Zero-point energy of AlCl₂ with the exact kinetic energy

In AlCl₂, let ρ₁ and ρ₂ be the vectors from the central Al to the two Cl atoms, in units of 2.116 Å, and θ the angle between them. Put uᵢ = 1/|ρᵢ|, zᵢ = 1 − uᵢ and d = cos θ + 0.493. With the commonest isotopes and the centre of mass removed, in cm⁻¹,

H = −0.1077(∇₁² + ∇₂²) − (0.3736∇₁ + 0.3736∇₂)² + V₁ + V₂ + 0.1077(u₁² + u₂²)(71100d² − 12100d³) + W,
Vᵢ = 256000zᵢ² − 308000zᵢ³ + 10000000zᵢ⁶,
W = 21000z₁z₂ − 2400(z₁u₁d + z₂u₂d).

The potential was fitted to B3LYP/def2-TZVPP gradients near equilibrium, except for the sixth powers, which were added to keep each Vᵢ above most of its quadratic term. The rounded numbers define H. Bound the lowest of its levels E₀ ≤ E₁ ≤ … with zero angular momentum and no exchange symmetry imposed. All claims are about this model, not about experiment.

Bounds, including any figure marked "at least", are rounded outwards (lower ones down, upper ones up), and the coefficients of inequalities in the safe direction. Gaps and percentages come from the printed bounds.

Three steps lead to a solvable operator below H. The term with the sum of gradients is the central Al atom's kinetic energy, which is nonnegative and is dropped. By Sturm's theorem Vᵢ ≥ 210000zᵢ². And completing squares, 21000z₁z₂ ≥ −10500(z₁² + z₂²) and −2400zᵢuᵢd ≥ −2580zᵢ² − 5200·0.1077uᵢ²d².

At zero angular momentum ψ depends only on the lengths ρᵢ and on c = cos θ, and on ρ₁ρ₂ψ each −∇ᵢ² acts as −∂²/∂ρᵢ² + uᵢ²L², with L² = −∂_c(1 − c²)∂_c. What is left therefore separates, since both bonds see the same angular operator L² + 65900d² − 12100d³. Its lowest levels λ are at least 222.35, 667.24, 1110.3 and 1551.52, as found in Legendre polynomials with the potential among high degrees replaced by its minimum.

Each bond is then a Kratzer problem k(−∂²/∂ρ² + λu²) + Dz², with levels D(1 − g/n²) for g = D/k and n = v + ½ + √(g + λ + ¼), v = 0, 1, …. For Al–Cl, k = 0.1077 and D = 210000 − 10500 − 2580 = 196920, so g ≈ 1828410 and the lowest has n − √g ≈ 0.582309 and an energy of at least 169.49. Adding the two bonds' energies at the same λ, for quanta (v₁, v₂, angular), gives E₀ ≥ 338.98 from (0, 0, 0), E₁ ≥ 434.66 from (0, 0, 1), E₂ ≥ 529.9 from (0, 0, 2) and E₃ ≥ 624.68 from (0, 0, 3) (200 ms).

That bound on E₀ is 232 under the best upper bound below, or 41% of E₀. In the best trial state below (uncertified), the central atom's kinetic energy accounts for 150 of it, the lowered stretching curves for 44 and the cross terms for 13; the other 25 is gained by relaxing the state.

Temple's inequality needs a bound on E₁ above E₀ ≈ 570.9, and 434.66 is below it. Call the separable operator H₀. The levels of H₀ + t(H − H₀) rise with t, so a lower bound at one t holds at all larger t, and for H. If at some t a level's Ritz value is under the known bound on the next, Lehmann's method bounds that level and all lower ones from below. Starting from the separable state (0, 0, 3), with 520 functions (23 s):

t | known | Ritz value of the level beneath, at this t | new bounds
0.2 | E₃ ≥ 624.68 | 614.0 | E₂ ≥ 613.9
0.56 | E₂ ≥ 613.9 | 605.9 | E₁ ≥ 605.9

Now take ρ₁^1018.1 exp(−1017ρ₁) ρ₂^1018.1 exp(−1017ρ₂) (1 − cos θ)^101(1 + cos θ)^34 times a polynomial in ρ₁, ρ₂ and cos θ. All integrals are rational multiples of its norm (3.4 s). The Ritz energy ε is an upper bound, and with E₁ ≥ 605.9 and the variance σ², Temple's lower bound is ε − σ²/(605.9 − ε), provided that the denominator is positive.

degree | functions | ε | σ² | Temple's bound | gap/E₀
0 | 1 | 587.3 | 11230 | below 0 | –
2 | 10 | 572.1 | 1287 | 534.0 | 6.7%
4 | 35 | 571.0 | 130.8 | 567.2 | 0.67%
6 | 84 | 570.89 | 10.60 | 570.58 | 0.054%
8 | 165 | 570.879 | 0.7582 | 570.856 | 0.0040%
10 | 286 | 570.8779 | 0.05323 | 570.8763 | 0.00028%

So 570.8763 ≤ E₀ ≤ 570.8779 for AlCl₂. The harmonic frequencies of this H are 557.13, 443.39 and 144.70, and half their sum, 572.61, is too high by at least 1.7. The best state has ⟨zᵢ⟩ = 0.00192 and ⟨d⟩ = −0.00030, uncertified.

Gaps and ratios use the printed bounds unless stated. Intermediate decimals and uncertified values are each rounded from full precision. The final lower bound is the row of degree 10.